Cluster expansion of a lattice gas on the stretched diamond lattice: how to share the energy among clusters

The infinite stretched diamond lattice has sites (0,0,0), (1,1,1), repeated with periods (2,2,0), (2,−2,0) and (2,0,2), with metric R² = x² + y² + 3z². Each site has an occupation n = 0 or 1, and H = Σ V nᵢnⱼ + Σ W nᵢnⱼnₖ − Σ μ nᵢ, counting each pair once, with couplings labelled by symmetry class. W₁ acts on every image of the triangle (0,0,0), (2,2,0), (1,1,1) (2 per site). W₂ acts on every image of the triangle (0,0,0), (1,1,1), (2,0,2) (4 per site).

class | R² | example | pairs per site
1 | 5 | (0,0,0) to (1,1,1) | 2

Bound the ground-state energy per site, E₀, for (V₁, W₁, W₂, μ) = (6, −1, 1, 2), (8, −3, 1, 27) and (10, 2, 2, 57).

With spatial averages θ = ⟨n⟩, P = ⟨nᵢnⱼ⟩ and T = ⟨nᵢnⱼnₖ⟩, the energy per site is E = 2V₁P₁ + 2W₁T₁ + 4W₂T₂ − μθ. If a cluster's energy ε averages to E over its symmetry images, then E₀ ≥ min ε. Equal shares divide each coefficient by the number of such terms in the cluster. Optimized shares, from a linear program, move weight between terms that are congruent under the lattice's symmetries. Consistent marginals also allow differences of congruent products that are not in H, which average to zero too. Every bound is checked exactly on all states. The clusters need not be nested, and a site's letter also stands for its value.

sites | cluster | terms in θ, P₁, T₁, T₂ | states up to symmetry
5 | a (0,0,0), b (2,2,0), c (1,1,1), d (2,0,2), e (0,2,2) | 5, 4, 2, 4 | 12
6 | a (1,−1,−1), b (−1,1,−1), c (0,0,0), d (1,1,1), e (2,0,2), f (0,2,2) | 6, 5, 2, 4 | 24
8 | a (1,−1,−1), b (−1,1,−1), c (0,0,0), d (2,2,0), e (−1,−1,1), f (1,1,1), g (2,0,2), k (0,2,2) | 8, 7, 4, 8 | 88
10 | a (2,0,−2), b (1,−1,−1), c (3,1,−1), d (2,−2,0), e (0,0,0), f (4,0,0), g (2,2,0), k (3,−1,1), l (1,1,1), m (2,0,2) | 10, 12, 6, 12 | 186
12 | a (3,1,−1), b (1,3,−1), c (0,0,0), d (4,0,0), e (2,2,0), f (0,4,0), g (3,−1,1), k (1,1,1), l (−1,3,1), m (3,3,1), o (2,0,2), p (0,2,2) | 12, 13, 8, 12 | 1120

The 5-site cluster can be checked by hand. The table below lists its states up to symmetry, with their sums of the terms in θ, P₁, T₁, T₂, and their energies.
For (6, −1, 1, 2), equal shares for (θ, P₁, T₁, T₂) are (−2/5, 3, −1, 1), which gives ε₁ ≥ −8/5. Adding (3/20)(a + b + d + e) − (3/5)c, which averages to 0, gives ε₁′ ≥ −1.
For (8, −3, 1, 27), equal shares are (−27/5, 4, −3, 1), which gives ε₂ ≥ −108/5. Adding (26/15)(a + b + d + e) − (104/15)c, which averages to 0, gives ε₂′ ≥ −44/3.
For (10, 2, 2, 57), equal shares are (−57/5, 5, 2, 2), which gives ε₃ ≥ −228/5. Adding (39/10)(a + b + d + e) − (78/5)c, which averages to 0, gives ε₃′ ≥ −30.

abcde | sums of its terms | 5ε₁ | 4ε₁′ | 5ε₂ | 3ε₂′ | 5ε₃ | 2ε₃′
00000 | 0, 0, 0, 0 | 0 | 0 | 0 | 0 | 0 | 0
00001 | 1, 0, 0, 0 | −2 | −1 | −27 | −11 | −57 | −15
00011 | 2, 0, 0, 0 | −4 | −2 | −54 | −22 | −114 | −30
00100 | 1, 0, 0, 0 | −2 | −4 | −27 | −37 | −57 | −54
00101 | 2, 1, 0, 0 | 11 | 7 | −34 | −36 | −89 | −59
00111 | 3, 2, 1, 0 | 19 | 14 | −56 | −44 | −111 | −60
01001 | 2, 0, 0, 0 | −4 | −2 | −54 | −22 | −114 | −30
01011 | 3, 0, 0, 0 | −6 | −3 | −81 | −33 | −171 | −45
01101 | 3, 2, 0, 1 | 29 | 22 | −36 | −32 | −111 | −60
01111 | 4, 3, 1, 2 | 42 | 33 | −53 | −37 | −123 | −57
11011 | 4, 0, 0, 0 | −8 | −4 | −108 | −44 | −228 | −60
11111 | 5, 4, 2, 4 | 60 | 48 | −65 | −39 | −125 | −50

For (6, −1, 1, 2), take particles only where x ≡ 0 mod 2 (2-site cell, space group I-4m2). Its moments (θ, P₁, T₁, T₂) are (1/2, 0, 0, 0), so E₀ ≤ −1. The table gives a lowest state of each cluster under equal shares, and its lower bounds. Gaps, in brackets, are relative to the ordering energy (a uniformly random configuration’s energy minus this one’s), 9/4 + 1 = 13/4. Consistent marginals gain nothing over optimized shares on these clusters. An entry “same” repeats the bound to its left.

sites | lowest state | equal | optimized
5 | 11011 | −8/5 (18%) | −1
6 | 110011 | −4/3 (10%) | −1
8 | 11011011 | −3/2 (15%) | −1
10 | 1001111001 | −6/5 (6.2%) | −1
12 | 001101000111 | −1 | same

So E₀ = −1. On 5 sites equal shares pick 11011, which, averaged over the cluster's symmetries, gives ⟨c⟩ = 0 but ⟨a⟩ = 1, although these are congruent.

For (8, −3, 1, 27), take vacancies only where z ≡ 0 mod 3 (6-site cell, space group I4₁/amd). Its moments are (2/3, 1/3, 1/3, 0), so E₀ ≤ −44/3. Gaps, in brackets, are relative to the ordering energy, −39/4 + 44/3 = 59/12. Consistent marginals gain nothing over optimized shares on these clusters.

sites | lowest state | equal | optimized
5 | 11011 | −108/5 (141%) | −44/3
6 | 110111 | −191/10 (90%) | −44/3
8 | 11011011 | −81/4 (114%) | −44/3
10 | 1001111001 | −81/5 (31%) | −44/3
12 | 111000111111 | −1223/78 (21%) | −44/3

So E₀ = −44/3.

For (10, 2, 2, 57), take the structure found for (8, −3, 1, 27). Its moments are (2/3, 1/3, 1/3, 0), so E₀ ≤ −30. Gaps, in brackets, are relative to the ordering energy, −22 + 30 = 8. Consistent marginals gain nothing over optimized shares on these clusters.

sites | lowest state | equal | optimized
5 | 11011 | −228/5 (195%) | −30
6 | 110011 | −38 (100%) | −151/5 (2.5%)
8 | 11011011 | −171/4 (159%) | −30
10 | 1001111001 | −171/5 (53%) | −151/5 (2.5%)
12 | 111101101111 | −2777/78 (70%) | −30

So E₀ = −30.

The linear programs for the two largest clusters took 0.07 s on 10 sites and 0.4 s on 12 sites.